Choosing moments to bound the energy of an open chain of 6 sites in the Hubbard model

The six sites have one orbital each, and the five bonds are 1–2–3–4–5–6. The Hamiltonian is H = −t Σ hᵢⱼ + U Σ nᵢ↑nᵢ↓, where hᵢⱼ = Σσ (c†ᵢσ cⱼσ + h.c.) hops along a bond. Here t = 1 and U = 6, so energies are in units of t.

E₀ is the lowest energy of this finite lattice model with three electrons. Which of nine families of constraints raise a lower bound on it most cheaply?

Bounds are rounded outwards (lower ones down, upper ones up). Unless stated otherwise, gaps and percentages come from the printed numbers.

The one-electron levels are ±1.802, ±1.247 and ±0.445, so three free electrons leave an open shell, with one in the orbital at −1.247, at a total of −4.85. With the interaction, the best determinant found gives E₀ ≤ −3.5305, and a numerical eigenvector of spin 1/2 over 90 determinants gives E₀ ≤ −3.9171. Their difference, 0.3866, serves as the correlation energy.

A ground state chosen with total Sᶻ = ½ makes the matrix ⟨A†B⟩ positive semidefinite for A, B in any list of operators, and has ⟨A†(Σnᵢ − 3)⟩ = ⟨A†(Sᶻ − ½)⟩ = 0, so the least ⟨H⟩ under these conditions is a lower bound. The first list has 1, cᵢσ, nᵢ, nᵢ↑nᵢ↓, cᵢ↑cᵢ↓, the spins Sᵢ and their adjoints. Operators that lead to an impossible sector are set to annihilate the state. Averaging over the symmetry (1↔6, 2↔5, 3↔4) leaves 117 unknown moments, and the bound is −4.8509, which up to rounding is no better than dropping the interaction.

At site 2 the equations of motion are
  [c₂↑, H] = −c₁↑ − c₃↑ + 6n₂↓c₂↑,
  [n₂↓c₂↑, H] = 6n₂↓c₂↑ − (n₂↓c₁↑ − S⁻₂c₁↓ + c†₁↓c₂↑c₂↓) − (n₂↓c₃↑ − S⁻₂c₃↓ + c†₃↓c₂↑c₂↓).
They suggest some of these nine candidates, each taken together with adjoints, spin-rotated images and i ↔ j:
- Hubbard operators: nᵢ↓cᵢ↑ on the 6 sites
- bond hops: c†ᵢσ cⱼσ′ on the 5 bonds
- bond pairs: cᵢσ cⱼσ′ on the 5 bonds
- spin-dressed electrons: Sᶻᵢcⱼ↑ + S⁻ᵢcⱼ↓ on the 5 bonds
- pair-dressed holes: c†ⱼ↓cᵢ↑cᵢ↓ on the 5 bonds
- spin-3/2 operators: S⁺ᵢcⱼ↓ on the 5 bonds
- exchange operators: Sᵢ·Sⱼ on the 5 bonds
- distant spin dressings: Sᶻᵢcₖ↑ + S⁻ᵢcₖ↓ on the 4 pairs i, k two bonds apart
- four-site density matrices: ρ ⪰ 0 on the 3 connected sets of four

Each round tries every candidate left. The table gives the share of the remaining gap that it closes, and in brackets the moments that it adds. Of those that close at least 2% and a third of the round's largest share, the best per added moment is kept. A row ends when its family is kept, and too large means over 3500 moments. We stop after six rounds. Figures for sets whose bounds aren't printed use unrounded values.

candidate | round 1 | round 2 | round 3 | round 4 | round 5 | round 6
Hubbard operators | 52% (48)
bond hops | 75% (148) | 54% (138) | 24% (120) | <0.1% (114) | 7% (94)
bond pairs | 0.3% (64) | 0% (54) | 0.1% (48) | 0% (46) | 0.1% (46) | 4% (42)
spin-dressed electrons | 0% (102) | 71% (126)
pair-dressed holes | 42% (86) | 12% (116) | 26% (176) | 5% (220) | 5% (253) | 20% (245)
spin-3/2 operators | 0% (142) | 11% (168) | 51% (190)
exchange operators | 0% (36) | 0% (36) | 0% (36) | 0% (32) | 0.1% (28) | 0.5% (40)
distant spin dressings | 0% (73) | 9% (93) | 26% (156) | 24% (175)
four-site density matrices | too large | too large | too large | too large | too large | too large

round | added | moments | largest block | seconds for the kept set | E₀ ≥ | gap/correlation energy
1 | Hubbard operators | 165 | 9 | 0.07 | −4.3662 | 116%
2 | spin-dressed electrons | 291 | 11 | 0.09 | −4.0459 | 33%
3 | spin-3/2 operators | 481 | 16 | 0.3 | −3.9803 | 16%
4 | distant spin dressings | 656 | 20 | 0.9 | −3.9650 | 12%
5 | bond hops | 750 | 20 | 1.1 | −3.9617 | 12%
6 | pair-dressed holes | 995 | 25 | 1.9 | −3.9527 | 9.2%

The spin-dressed electrons work together with the Hubbard operators: they raise the bound by under 0.001 in round 1, but by 0.3203 in round 2. Once the spin-dressed electrons are in, the gain from bond hops falls from 0.243 to 0.031. Leaving one family out of the final set multiplies its gap by 1.90 (Hubbard operators), 3.3 (spin-dressed electrons), 1.46 (spin-3/2 operators), 1.34 (distant spin dressings), 1.28 (bond hops) and 1.25 (pair-dressed holes).

Here are some uncertified moments of the optima found, beside the symmetry-averaged trial state's. Spin correlations are left out where the energy needn't fix them yet.

moment | round 1 | round 2 | round 6 | trial state
⟨n₁⟩ | 0.393 | 0.414 | 0.419 | 0.419
⟨n₂⟩ | 0.584 | 0.558 | 0.552 | 0.556
⟨n₃⟩ | 0.523 | 0.528 | 0.530 | 0.526
⟨n₁↑n₁↓⟩ | 0.001 | 0.001 | 0.002 | 0.002
⟨n₂↑n₂↓⟩ | 0.002 | 0.011 | 0.012 | 0.013
⟨n₃↑n₃↓⟩ | 0.003 | 0.010 | 0.012 | 0.013
⟨h₁₂⟩ | 0.915 | 0.907 | 0.889 | 0.899
⟨h₂₃⟩ | 0.891 | 0.827 | 0.796 | 0.790
⟨h₃₄⟩ | 0.834 | 0.834 | 0.880 | 0.872
⟨S₁·S₂⟩ | – | −0.037 | −0.043 | −0.045
⟨S₂·S₃⟩ | – | −0.104 | −0.115 | −0.123
⟨S₃·S₄⟩ | – | −0.063 | −0.073 | −0.076

With the multipliers checked in interval arithmetic, the families kept give −3.9527 ≤ E₀ ≤ −3.9171. For other values of U, here is the bracket with the first list and Hubbard operators, and the share of it that one more family closes. Families that would need 1800 moments or more in the original model are left out.

U | −8 | −2 | 1 | 2 | 4 | 8 | 16
E₀ ≤ | −10.599 | −5.801 | −4.546 | −4.329 | −4.063 | −3.828 | −3.672
E₀ ≥ | −11.460 | −6.061 | −4.609 | −4.498 | −4.405 | −4.346 | −4.313
bond hops | 38% | 56% | 64% | 63% | 57% | 55% | 57%
bond pairs | 0% | 0% | 0% | 0% | 0% | 0% | 0%
spin-dressed electrons | 38% | 50% | 72% | 72% | 72% | 71% | 69%
pair-dressed holes | 40% | 36% | 44% | 36% | 20% | 8% | 3%
spin-3/2 operators | 45% | 34% | 41% | 32% | 17% | 8% | 4%
exchange operators | 0% | 0% | 0% | 0% | 0% | 0% | 0%
distant spin dressings | 3% | 5% | 24% | 18% | 11% | 7% | 6%